Euler–Rayleigh sums for a confined well on the half-line

(a) A particle on the half-line is kept in 0 < x < 1, with ψ(0) = 0 and ∂ψ/∂n = −ψ at x = 1. It has H = p² − λv, with ħ = 1 and v = (1 − x)(1 + 2x). Enclose the coupling λ₁ above which it has a negative level. Also bound the next such coupling λ₂ with the same symmetry.
(b) As in (a), with v = (1 − x)(1 + 3x).
(c) As in (a), with v = (1 − x)(1 + 4x).

Bounds are rounded outwards (lower ones down, upper ones up). Gaps and percentages come from the rounded numbers as printed.

(a) Writing ψ = xf(x) makes f a radial function in 3 dimensions, with ∇²f = f″ + 2f′/x and weight x². The wall sets f′(1) = −2f(1). The regular solution of −∇²f = λvf is Σ(−λ)ᵏfₖ, with f₀ = 1, and each xⁿ in vfₖ puts xⁿ⁺²/((n + 2)(n + 3)) into fₖ₊₁. With cₖ = fₖ(1) + fₖ′(1)/2, Σ(−λ)ᵏcₖ is entire of order ½ and equals Π(1 − λ/λⱼ). Newton's identities give sₖ = Σλⱼ⁻ᵏ, and sₖ^(−1/k) < λ₁ < sₖ₋₁/sₖ.

Order 1:
  f₁ = x²/6 + x³/12 − x⁴/10
  c₁ = 1/3 + 5/24 − 3/10 = 29/120
  s₁ = c₁ = 29/120
so λ₁ ≥ 4.13.

Order 2:
  f₂ = x⁴/120 + x⁵/120 − x⁶/120 − x⁷/210 + x⁸/360
  c₂ = 1/40 + 7/240 − 1/30 − 3/140 + 1/72 = 67/5040
  s₂ = c₁s₁ − 2c₂ = 841/14400 − 67/2520 = 1069/33600
so λ₁ ≥ 5.606 and λ₁ ≤ 7.596.

Order 3:
  f₃ = x⁶/5040 + x⁷/3360 − x⁸/4320 − x⁹/3024 + 37x¹⁰/277200 + 31x¹¹/332640 − x¹²/28080
  c₃ = 1/1260 + 3/2240 − 1/864 − 11/6048 + 37/46200 + 403/665280 − 7/28080 = 6791/21621600
  s₃ = c₁s₂ − c₂s₁ + 3c₃ = 31001/4032000 − 1943/604800 + 6791/7207200 = 9372289/1729728000
so λ₁ ≥ 5.6934 and λ₁ ≤ 5.8718.

So 5.6934 ≤ λ₁ ≤ 5.8718, a gap of 3.1% of λ₁ itself. Numerically (uncertified) λ₁ ≈ 5.70317. On the same scale the lower bounds 4.1300, 5.6060 and 5.6934 miss it by 28%, 1.7% and 0.17%, and the upper bounds 7.5960 and 5.8718 by 33% and 3.0%.

Removing the first term from s₂, which works best, gives λ₂ ≥ (1069/33600 − 1/5.8718²)^(−1/2) ≥ 18.8, against about 33.9 (uncertified).

(b) Order 1:
  f₁ = x²/6 + x³/6 − 3x⁴/20
  c₁ = 1/3 + 5/12 − 9/20 = 3/10
  s₁ = c₁ = 3/10
so λ₁ ≥ 3.33.

Order 2:
  f₂ = x⁴/120 + x⁵/60 − 19x⁶/2520 − x⁷/70 + x⁸/160
  c₂ = 1/40 + 7/120 − 19/630 − 9/140 + 1/32 = 29/1440
  s₂ = c₁s₁ − 2c₂ = 9/100 − 29/720 = 179/3600
so λ₁ ≥ 4.484 and λ₁ ≤ 6.034.

Order 3:
  f₃ = x⁶/5040 + x⁷/1680 + x⁸/90720 − x⁹/1134 + x¹⁰/369600 + 31x¹¹/73920 − x¹²/8320
  c₃ = 1/1260 + 3/1120 + 1/18144 − 11/2268 + 1/61600 + 403/147840 − 7/8320 = 3571/6177600
  s₃ = c₁s₂ − c₂s₁ + 3c₃ = 179/12000 − 29/4800 + 3571/2059200 = 6827/643500
so λ₁ ≥ 4.5509 and λ₁ ≤ 4.6868.

So 4.5509 ≤ λ₁ ≤ 4.6868, a gap of 3.0% of λ₁ itself. Numerically (uncertified) λ₁ ≈ 4.55819. On the same scale the lower bounds 3.3300, 4.4840 and 4.5509 miss it by 27%, 1.6% and 0.16%, and the upper bounds 6.0340 and 4.6868 by 32% and 2.8%.

Removing the first term from s₂, which works best, gives λ₂ ≥ (179/3600 − 1/4.6868²)^(−1/2) ≥ 15.4, against about 27.7 (uncertified).

(c) Order 1:
  f₁ = x²/6 + x³/4 − x⁴/5
  c₁ = 1/3 + 5/8 − 3/5 = 43/120
  s₁ = c₁ = 43/120
so λ₁ ≥ 2.79.

Order 2:
  f₂ = x⁴/120 + x⁵/40 − x⁶/360 − x⁷/35 + x⁸/90
  c₂ = 1/40 + 7/80 − 1/90 − 9/70 + 1/18 = 143/5040
  s₂ = c₁s₁ − 2c₂ = 1849/14400 − 143/2520 = 7223/100800
so λ₁ ≥ 3.735 and λ₁ ≤ 5.001.

Order 3:
  f₃ = x⁶/5040 + x⁷/1120 + 7x⁸/12960 − 23x⁹/15120 − 2x¹⁰/3465 + 31x¹¹/27720 − x¹²/3510
  c₃ = 1/1260 + 9/2240 + 7/2592 − 253/30240 − 4/1155 + 403/55440 − 7/3510 = 24839/25945920
  s₃ = c₁s₂ − c₂s₁ + 3c₃ = 310589/12096000 − 6149/604800 + 24839/8648640 = 10598629/576576000
so λ₁ ≥ 3.789 and λ₁ ≤ 3.8982.

So 3.7890 ≤ λ₁ ≤ 3.8982, a gap of 2.9% of λ₁ itself. Numerically (uncertified) λ₁ ≈ 3.79477. On the same scale the lower bounds 2.7900, 3.7350 and 3.7890 miss it by 26%, 1.6% and 0.15%, and the upper bounds 5.0010 and 3.8982 by 32% and 2.7%.

Removing the first term from s₂, which works best, gives λ₂ ≥ (7223/100800 − 1/3.8982²)^(−1/2) ≥ 13, against about 23.5 (uncertified).